Two-mode Dicke model of 10 + 20 qubits

Qubits with Pauli matrices X, Y, Z form groups of N = 10 and 20, and Σₛ sums over group s. They couple to two untruncated modes through q = a + a†, q′ = b + b† and yₛ = ΣₛXᵢ/√Nₛ. In units of a's quantum,
H = a†a + 2.25b†b + 0.125Σ₁Zᵢ + 0.25Σ₂Zᵢ + 0.3qy₁ + 0.25qy₂ − 0.2q′y₁ + 0.4q′y₂.
Enclose the ground energy E over all spin sectors, and ⟨q²⟩.

Bounds are rounded outwards (lower ones down, upper ones up), and product states' energies are rounded up. Gaps come from the printed numbers.

With |A|² = A†A, a†a = |a − a†|²/4 + q²/4 − 1/2, so the commuting coordinates x = (q, q′, y₁, y₂) have the potential xᵀKx/4, with K = [1, 0, 0.6, 0.5; 0, 2.25, −0.4, 0.8; 0.6, −0.4, 0, 0; 0.5, 0.8, 0, 0]. The qubits' splittings are Δ = 0.25, 0.5. If each group were an oscillator (Holstein–Primakoff), the squared frequencies would be the eigenvalues of diag(1, 2.25, 0.25, 0.5)(K + diag(0, 0, 0.25, 0.5)), so z⁴ − 6.375z³ + 5.94765625z² + 0.3194921875z − 15111/1280000 = 0 and z ≈ −0.0744, 0.0253, 1.20, 5.23. A negative root means that ⟨X⟩ = 0 is unstable at large N, so there is no estimate. A product state with ⟨X⟩ = 0.909, 0.681, and each mode in its best Gaussian state, gives E ≤ −7.0028. Ritz's method on 18480 permutation-symmetric states about ⟨X⟩ = 0 gives E ≤ −7.0779, a gain of C ≈ 0.0751.

From below, subtract |A|²/4 for one operator A on each mode and each qubit, as if the ground state were a Gaussian in x.
For a: A = (a − a†) + 0.973q − 0.008q′ + 0.641y₁ + 0.427y₂. Its commutator leaves (0.973 − 1)/2 = −0.0135.
For b: A = 1.5(b − b†) − 0.012q + 1.491q′ − 0.233y₁ + 0.485y₂. Its commutator leaves (2.2365 − 2.25)/2 = −0.00675.
For a qubit of group 1: A = −icY + 0.772(X − y₁/√10) + (0.108q − 0.026q′ + 0.235y₁ − 0.098y₂)/√10. Its own X has the weight 0.772 + (0.235 − 0.772)/10 = 0.7183, so c = 0.25/0.7183 ≈ 0.34804 makes the commutator supply 0.125Z. In the sum over the group, Σ(X − y/√N)² = N − y² and its cross terms cancel, so the group costs 10(c² + 0.772²)/4 ≤ 1.7928.
For a qubit of group 2: A = −icY + 0.831(X − y₂/√20) + (0.197q + 0.149q′ − 0.269y₁ + 0.51y₂)/√20. Its own X has the weight 0.831 + (0.51 − 0.831)/20 = 0.81495, so c = 0.5/0.81495 ≈ 0.61353, and the cost is 20(c² + 0.831²)/4 ≤ 5.335.
Let W's rows be the linear forms in x that end each A. What is left of K is
K + diag(0, 0, 0.772², 0.831²) − WᵀW = [0.002654, −0.000869, 0.001124, 0.000463; −0.000869, 0.003978, −0.001278, 0.001743; 0.001124, −0.001278, 0.003228, −0.000482; 0.000463, 0.001743, −0.000482, 0.003303].
That is positive semidefinite, with the nonzero pivots 0.0027, 0.0037, 0.0025, 0.0022, so E ≥ −0.0135 − 0.00675 − 1.7928 − 5.335 = −7.14805.

With more digits, and with parts of W left out:
restriction | lower bound | gap/C | time
no x in the modes' A (adiabatic) | −8.628 | 21 | 20 ms
W diagonal | −8.283 | 16 | 20 ms
no q or q′ in the qubits' A | −7.158 | 1.1 | 20 ms
no y in the modes' A | −7.829 | 10 | 20 ms
no restriction | −7.1357 | 0.77 | 20 ms

Re-optimized squares give H + 0.05q² ≥ −6.7198 and H − 0.05q² ≥ −7.8884. Subtracting E ≤ −7.0779 and dividing shows 7.162 ≤ ⟨q²⟩ ≤ 16.21 in the ground state, where a's vacuum has 1.

With one thing changed, and C taken afresh in each row:
change | product state's ⟨X⟩ | its energy | oscillator estimate | E | gap/C
mode–qubit couplings × 0.25 | 0, 0 | −6.2500000 | −6.2620781 | [−6.2620543, −6.2620521] | 1.8e-4
× 0.5 | 0, 0 | −6.250000 | −6.303647 | [−6.302976, −6.302897] | 0.0015
× 0.75 | 0.457, 0.14 | −6.2588 | unstable | [−6.4100, −6.4047] | 0.036
× 1.5 | 0.985, 0.94 | −11.911 | unstable | [−11.980, −11.933] | 2.1
× 2 | 0.995, 0.981 | −20.0055 | unstable | [−20.0455, −20.0147] | 3.3
each N × 4 | 0.909, 0.681 | −28.011 | unstable | [−28.141, −28.082] | 0.83
each N × 20 | 0.909, 0.681 | −140.057 | unstable | [−140.185, −140.127] | 0.83